Borromean windows of AABC and its parts, in soft-core wells

Particles move in the three-dimensional continuum at zero total momentum, with H = Σkᵢpᵢ² + gΣxᵢⱼ v(rᵢⱼ), p = −i∇ and v(r) = exp(−(r/0.5)²) − exp(−r²). Here k = ħ²/2m is 1 for A, 1 for B and 1/10 for C, and x is 0 for AA, 1 for AB, 0.47 for AC and 0.44 for BC. Like particles are bosons. For AAB, AAC, ABC and AABC, numbered as written, bound the critical g above which H has negative spectrum. Which can be bound while none of their parts is?

Bounds are rounded outwards (lower ones down, upper ones up), which can only narrow a proved window. The table's ratios come from the printed bounds, and are also rounded outwards.

Counting nodes at zero energy shows that p² + gv first binds at g₀ ∈ [3.3324, 3.3325]. So a pair binds at g₀(kᵢ + kⱼ)/x, which is in [6.664, 6.665] for AB, [7.799, 7.800] for AC and [8.331, 8.332] for BC.
If the kinetic energy T is at least Σaᵢⱼpᵢⱼ², with each pᵢⱼ conjugate to rᵢⱼ, then H ≥ 0 for g ≤ g₀ min(a/x). The naive shares (kᵢ + kⱼ)/(number of bodies − 1) drop each pair's overall motion, and Hall and Post's (kᵢ + kⱼ)(mᵢ + mⱼ)/Σm do not. Better still, take a simplex with squared edges Dᵢⱼ, put (Dⱼₗ − Dᵢₗ)/2Dᵢⱼ of each spectator's pₗ into pᵢⱼ, match T whenever pᵢ = −pⱼ and the rest vanish, and tune D until a is nearly proportional to x. Shares and their equations are exact rationals, used unrounded, and decimals of a/x are rounded down. In the other direction, a trial state has negative energy above g = ⟨T⟩/⟨−Σxv⟩.

AAB. For AB, the naive a/x = 1 gives 3.332, and Hall and Post's 4/3 gives 4.443. Edges D₁₂ = 38 and D₁₃ = 26 give p₁₂ = (p₁ − p₂)/2 and p₁₃ = (p₁ − p₃)/2 − (3/13)p₂. Matching needs
a₁₂ + (361/338) a₁₃ = 2
(1/4) a₁₂ + (725/676) a₁₃ = 2
so T = (4/363) p₁₂² + (676/363) (p₁₃² + p₂₃²). Now a/x ≥ 1.862, and nothing binds up to 6.204. A Gaussian with ⟨r²⟩ ≈ (5.38, 3.67) has ⟨T⟩ ≤ 2.286 and ⟨Σxv⟩ ≤ −0.2557, so its energy is negative from g = 8.941.

AAC. For AC, the naive a/x = 55/47 gives 3.899, and Hall and Post's 2.145 gives 7.147. Edges D₁₂ = 61 and D₁₃ = 32 give p₁₂ = (p₁ − p₂)/2 and p₁₃ = (p₁ − p₃)/2 − (29/64)p₂. Matching needs
a₁₂ + 1.8169 a₁₃ ≈ 2
(1/4) a₁₂ + 1.0022 a₁₃ ≈ 1.1
so T ≈ 0.01060 p₁₂² + 1.095 (p₁₃² + p₂₃²). Now a/x ≥ 2.329, and nothing binds up to 7.761. A Gaussian with ⟨r²⟩ ≈ (7.01, 3.67) has ⟨T⟩ ≤ 1.345 and ⟨Σxv⟩ ≤ −0.1202, so its energy is negative from g = 11.190.

ABC. For AB, AC and BC, the naive a/x = (1, 55/47, 5/4) gives 3.332, and Hall and Post's (1/3, 2.145, 55/24) gives only 1.110. Edges D₁₂ = 41, D₁₃ = 31 and D₂₃ = 32 give p₁₂ = (p₁ − p₂)/2 + (1/82)p₃, p₁₃ = (p₁ − p₃)/2 − (9/62)p₂ and p₂₃ = (p₂ − p₃)/2 − (5/32)p₁. Matching needs
a₁₂ + 0.4162 a₁₃ + 0.4307 a₂₃ ≈ 2
0.2380 a₁₂ + a₁₃ + 0.1182 a₂₃ ≈ 1.1
0.2623 a₁₂ + 0.1259 a₁₃ + a₂₃ ≈ 1.1
so T ≈ 1.442 p₁₂² + 0.6816 p₁₃² + 0.6357 p₂₃². Now a/x ≥ (1.442, 1.450, 1.444), and nothing binds up to 4.805. A Gaussian with ⟨r²⟩ ≈ (4.15, 3.29, 3.36) has ⟨T⟩ ≤ 1.676 and ⟨Σxv⟩ ≤ −0.2414, so its energy is negative from g = 6.943.

AABC. For AB, AC and BC, the naive a/x = (2/3, 0.7801, 5/6) gives 2.221, and Hall and Post's (4/13, 1.980, 55/26) gives only 1.025. Edges D₁₂ = 133, D₁₃ = 100, D₁₄ = 78 and D₃₄ = 63 give p₁₂ = (p₁ − p₂)/2, p₁₃ = (p₁ − p₃)/2 − (33/200)p₂ − (3/40)p₄, p₁₄ = (p₁ − p₄)/2 − (55/156)p₂ − (37/156)p₃ and p₃₄ = (p₃ − p₄)/2 − (11/63)(p₁ + p₂). Matching needs
a₁₂ + 0.8845 a₁₃ + 1.4537 a₁₄ ≈ 2
(1/4) a₁₂ + 1.1122 a₁₃ + 0.5567 a₁₄ + 0.4551 a₃₄ ≈ 2
(1/4) a₁₂ + 0.3387 a₁₃ + 1.0217 a₁₄ + 0.1059 a₃₄ ≈ 1.1
0.3613 a₁₃ + 0.1381 a₁₄ + a₃₄ ≈ 1.1
so T ≈ 0.01342 p₁₂² + 1.268 (p₁₃² + p₂₃²) + 0.5948 (p₁₄² + p₂₄²) + 0.5596 p₃₄². Now a/x ≥ (1.268, 1.265, 1.271), and nothing binds up to 4.215. A Gaussian with ⟨r²⟩ ≈ (5.66, 4.25, 3.39, 2.83) has ⟨T⟩ ≤ 2.586 and ⟨Σxv⟩ ≤ −0.4226, so its energy is negative from g = 6.120.

Sums of correlated Gaussians (their number and time in brackets) give upper bounds. A cluster also has negative spectrum once any part of it does, which gives the better upper bound 7.800 for AAC (from AC). The last column is the critical g relative to the g at which one of the cluster's pairs first binds, so it is at most 1.
cluster | critical g ≥ | ≤, small basis | ≤, large basis | ratio
AAB | 6.204 | 6.685 (8, 0.1 s) | 6.617 (32, 1 s) | [0.930, 0.993]
AAC | 7.761 | 7.825 (8, 0.2 s) | 7.804 (32, 1.1 s) | [0.995, 1.000]
ABC | 4.805 | 5.782 (8, 0.1 s) | 5.731 (32, 0.5 s) | [0.720, 0.860]
AABC | 4.215 | 5.223 (10, 0.3 s) | 5.194 (48, 4.8 s) | [0.632, 0.780]
AAB is bound with no bound part for 6.617 < g ≤ 6.664. For AAC no window below the pair's 7.799 is proved. ABC is bound with no bound part for 5.731 < g ≤ 6.664. AABC has negative spectrum before any pair does, but ABC is only excluded up to 4.805, so which of them binds first is undecided.